Weighted clusters for the SU(3) Heisenberg model on the hyperkagome lattice

SU(3) spins, each with three colours, sit on the infinite hyperkagome lattice (corner-sharing triangles in three dimensions). Its 3D cell has six sites (A1 to A6), and A4(0,1,0) is A4 shifted by (0,1,0) cells. Each cell's twelve bonds are equivalent, with J = 1: A1–A2, A1–A3, A1–A4, A1–A5, A2–A4(0,1,0), A2–A5, A2–A6(1,1,0), A3–A4, A3–A5(0,0,1), A3–A6, A4–A6(1,0,0), A5–A6(0,0,−1).
H = Σ J Pᵢⱼ counts each bond once. Pᵢⱼ swaps two sites' colours. Bound the ground-state energy per site, e.

Bounds are rounded outwards (lower ones down, upper ones up), and a tiny safety margin can shift even round values. Unless stated otherwise, gaps and percentages come from the printed numbers.

Let p be the mean of ⟨P⟩ over the bonds. Then e = 2p. The contents of Young diagrams with at most three rows show 4p ≥ −2 on a four-arm star (A1, A2, A3, A4, A5). Multiplying by 0.5 gives e ≥ −1.0000.

Any state bounds e from above. These repeat a unit along the given cell vectors, perhaps with commuting or disjoint gates on top, so that interval arithmetic can evaluate them on the infinite lattice.
optimized unit | repeated by | e ≤
six unentangled spins | (1,0,0) (0,1,0) (0,0,1) | 10⁻⁶
two 9-site clusters | (1,1,−1) (1,0,1) (0,1,1) | −0.6607
two 9-site and one 6-site cluster joined by six 3-site gates | (2,2,0) (1,0,1) (0,1,1) | −0.7033

For Anderson's cluster bound, spread one cell's total coupling, 12 for p, over the matching terms in a cluster, to make an operator W. Averaged over its symmetry copies, ⟨W⟩ = 6e in the ground state, so e ≥ λ/6 for its lowest eigenvalue λ. The weights can be tuned, and other terms added with weights that cancel over equivalent places, since neither changes that average. These are five of 34 clusters tried with tuned weights, each the best trade-off of bound and simplicity in its size range, except IV, picked as a weaker contrast:
I, A1 with its four neighbours: A1, A2, A3, A4, A5
II, a triangle with four of its six neighbours: A1, A2, A5, A3, A3(0,0,−1), A4, A6(0,0,−1)
III, A1 with its four neighbours and four further sites: A1, A2, A5, A3, A4, A6(0,0,−1), A3(0,0,−1), A6, A5(0,0,1)
IV, A1 with its four neighbours and four further sites: A1, A2, A3, A4, A5, A2(0,−1,0), A3(0,0,−1), A4(0,1,0), A5(0,0,1)
V, A1 with its four neighbours and six further sites: A1, A2, A5, A3, A4, A6(0,0,−1), A3(0,0,−1), A6, A5(0,0,1), A6(1,0,0), A2(0,−1,0)

The table has certified lower bounds on e, with the number of free weights in brackets. The gap is from a row's best bound to the best trial state's energy, relative to 1.3700, that state's depth below the infinite-temperature energy 2/3.
cluster | sites | bonds | equal weights | tuned weights | added pair terms | added three-site terms | gap | seconds
I | 5 | 6 | −1.3334 | −1.0001 (1) | none free | none free | 22% | <0.1
II | 7 | 9 | −1.2821 | −0.9883 (4) | −0.9874 (6) | −0.9856 (12) | 21% | 0.2
III | 9 | 12 | −1.2406 | −0.9734 (5) | −0.9530 (11) | −0.9446 (29) | 18% | 1
IV | 9 | 10 | −1.0813 | −0.9948 (2) | −0.9948 (4) | −0.9839 (8) | 20% | 0.7
V | 11 | 15 | −1.2678 | −0.9371 (14) | −0.9296 (43) | not run | 17% | 9
On V, tuned weights close 59% of the gap from −1.2678 and added pair terms 1.3%.

Number the sites of V from 1 to 11. Each row's terms share its weight evenly.
for | terms | equal weight | mean in a ground state of that W | tuned weight
p | 1–2 | 0.8 | −0.900 | 0.911
p | 1–3 | 0.8 | −0.390 | 1.91
p | 1–4 | 0.8 | −0.041 | 1.639
p | 1–5 | 0.8 | −0.041 | 1.634
p | 2–3 | 0.8 | −0.458 | 0.704
p | 3–6 | 0.8 | −0.557 | 0.824
p | 3–7 | 0.8 | −0.557 | 0.824
p | 4–5 | 0.8 | 0.024 | 1.133
p | 4–8 | 0.8 | −0.897 | 0.637
p | 4–9 | 0.8 | −0.897 | 0.638
p | 5–10 | 0.8 | −0.897 | 0.635
p | 5–11 | 0.8 | −0.897 | 0.635
p | 6–7 | 0.8 | −1.000 | −0.004
p | 8–9 | 0.8 | −1.000 | −0.06
p | 10–11 | 0.8 | −1.000 | −0.06
Equal weights let p be −1.000 on 8–9 but 0.024 on the equivalent 4–5. Tuning gives these two terms the weights −0.060 and 1.1, and both means become −0.469 in a mixture of the tuned W's lowest states. For the Young diagrams [5,3,3], [4,4,3], [5,4,2], [6,3,2], [7,2,2], W's lowest levels are −5.6229, −5.6225, −5.6213, −5.5612, −5.4961, and no other sector goes below the least of them. With these rounded weights, interval Cholesky factorization proves W ≥ −5.6230, so e ≥ −0.9372. The table's −0.9371 comes from a separate certificate, with the weights tuned to seven decimals.

That optimum still tells apart operators that the lattice makes equivalent. Added terms equalize the sets (a), (b) and (c) in turn, each the best of up to four tried, using 13 of the 29 further free weights.
set | added terms | mean just before its turn | weight
(a) | P on 2–9 | 0.120 | −0.079
(a) | P on 2–10 | 0.118 | −0.079
(a) | P on 3–8 | 0.267 | 0.04
(a) | P on 3–11 | 0.267 | 0.04
(a) | P on 4–6 | 0.255 | 0.083
(a) | P on 5–7 | 0.255 | 0.084
(a) | P on 8–11 | 0.127 | −0.044
(a) | P on 9–10 | 0.127 | −0.045
(b) | P on 2–8 | 0.155 | −0.079
(b) | P on 3–10 | 0.275 | 0.04
(b) | P on 5–6 | 0.257 | 0.083
(b) | P on 9–11 | 0.051 | −0.044
(c) | P on 2–11 | −0.040 | −0.079
(c) | P on 3–9 | 0.250 | 0.04
(c) | P on 4–7 | 0.248 | 0.083
(c) | P on 8–10 | 0.017 | −0.044
The 15 earlier weights are now 0.841, 1.815, 1.654, 1.649, 0.613, 0.755, 0.754, 1.273, 0.689, 0.69, 0.69, 0.688, −0.003, −0.054, −0.054. With this rounding, W ≥ −5.5811, so e ≥ −0.9302, a gain of 0.007. With unrounded weights, the three steps bring 43%, 17% and 40% of the gain. The table's −0.9296 comes from a separate certificate, with all 43 free weights tuned to seven decimals.

The best lower bound is the table's entry for V with added pair terms, whose certificate isn't printed. So −0.9296 ≤ e ≤ −0.7033, which is 0.7033 to 0.9296 below the unentangled state's 0.